Quantum free energy of a crystal with the diatomic honeycomb structure at T = 1/2

An infinite planar crystal has lattice vectors (1, 1) and (−1, 2) along two unit axes at 60°, with A of mass 4 at (0, 0) and B of mass 1 at (1, 0). Each pair along a unit vector n has energy ½κ(n·(u − u′))² in its in-plane displacements, with κ = 4 at distance 1, κ = 2 at distance √3 and κ = 1 at distance 2. With ħ and Boltzmann's constant 1, bound W, the excess of the quantum over the classical free energy per mode.

Bounds are rounded outwards (lower ones down, upper ones up), and the gaps between them come from the printed numbers.

W is the mean of g = T ln(sinh y/y), y = √x, over the eigenvalues x = ω² of D, the matrix of force constants with each row divided by the mass of its site. As a sum of T ln(1 + x/ν²) over Matsubara frequencies ν, g(x) has derivatives of alternating sign. Since (a − b)² ≤ 2a² + 2b² for each spring, x is at most twice the highest ω² of one atom with the rest clamped, so x ≤ 27.

Site A has three springs of 4 to mass 1, six springs of 2 to mass 4 and three springs of 1 to mass 1, so its own block of D has eigenvalues 27/8, 27/8 and it adds to tr D² 2×(27/8)² + 3×4 + 6×1/4 + 3×1/4 = 1185/32.
Site B has three springs of 4 to mass 4, six springs of 2 to mass 1 and three springs of 1 to mass 4, so its own block of D has eigenvalues 27/2, 27/2 and it adds to tr D² 2×(27/2)² + 3×4 + 6×4 + 3×1/4 = 1605/4.

For k = 0, 1, …, the moments mₖ = ⟨xᵏ⟩ begin 1, 135/16, 14025/128, 1683195/1024, 214888305/8192, then about 434521. The means of (27 − x)xᵏ begin 297/16, 15135/128, 1346205/1024, 148681815/8192, then about 273729. These means, and the rules and series below, use the unrounded moments.

A Gauss, Radau or Lobatto rule replaces the spectrum by a few weighted nodes with the same moments up to order K, fixing none, one or both ends of x's range as nodes. The others are the roots of a polynomial that is orthogonal under the weight which vanishes at those ends. The rule integrates a Hermite interpolant of g, whose remainder has one sign, so rules with a node at 0 give lower bounds and the others upper bounds.
K = 1: Lobatto gives (11/16) g(0) + (5/16) g(27), so W ≥ 0.446.
   Gauss gives g(135/16), so W ≤ 0.572.
K = 2: Radau gives (131/374) g(0) + (243/374) g(935/72), so W ≥ 0.528.
   Radau gives 0.8998 g(5045/792) + 0.10022 g(27) ≈ 0.4042 + 0.1431, so W ≤ 0.548.
K = 3: Lobatto gives 0.2936 g(0) + 0.669633 g(11.1183) + 0.03675 g(27) ≈ 0 + 0.48070 + 0.05246, so W ≥ 0.5331.
   Gauss, from the roots of 10480x² − 196402x + 508845, gives 0.57445 g(3.1054) + 0.425552 g(15.6352) ≈ 0.13574 + 0.40127, so W ≤ 0.5371.
K = 4: Radau, from the roots of 271384x² − 6003457x + 25092093, gives 0.1663 g(0) + 0.488507 g(5.59438) + 0.3451637 g(16.52725) ≈ 0 + 0.195978 + 0.339887, so W ≥ 0.53586.
   Radau, from the roots of x² − 17.4107x + 40.0823, gives 0.531896 g(2.73033) + 0.45891 g(14.680) + 0.009197 g(27) ≈ 0.11160 + 0.41178 + 0.01313, so W ≤ 0.53651.

Gaps are relative to the last row's midpoint, W ≈ 0.536.
K | W ≥ | W ≤ | gap/W
5 | 0.53607 | 0.53625 | 0.034%
6 | 0.536194 | 0.536224 | 0.0056%
7 | 0.5361994 | 0.5362058 | 0.0012%
8 | 0.5362029 | 0.5362045 | 0.00030%
9 | 0.53620327 | 0.53620369 | 7.8×10⁻⁵%
These rules and 18 exact moments took 0.2 s. The Wigner–Kirkwood series begins with about 0.70313 − 0.30436 + 0.28990 − 0.34698 ≈ 0.3417. At K = 8, knowing only x ≤ 54 gives W ≤ 0.5362051, and having no ceiling W ≤ 0.5362058, which multiply the gap by 1.4 and 1.8.

Doubling the mass of every A changes the moments to 1, 243/32, 52137/512, 12649203/8192, 3226721745/131072, …, and K = 9 then gives 0.47894202 ≤ W′ ≤ 0.47894229. The reduced isotopic partition-function ratio r per A has ln r = 4(W − W′)/T, so 0.4580878 ≤ ln r ≤ 0.4580934, where Bigeleisen and Mayer's first-order formula gives 0.563.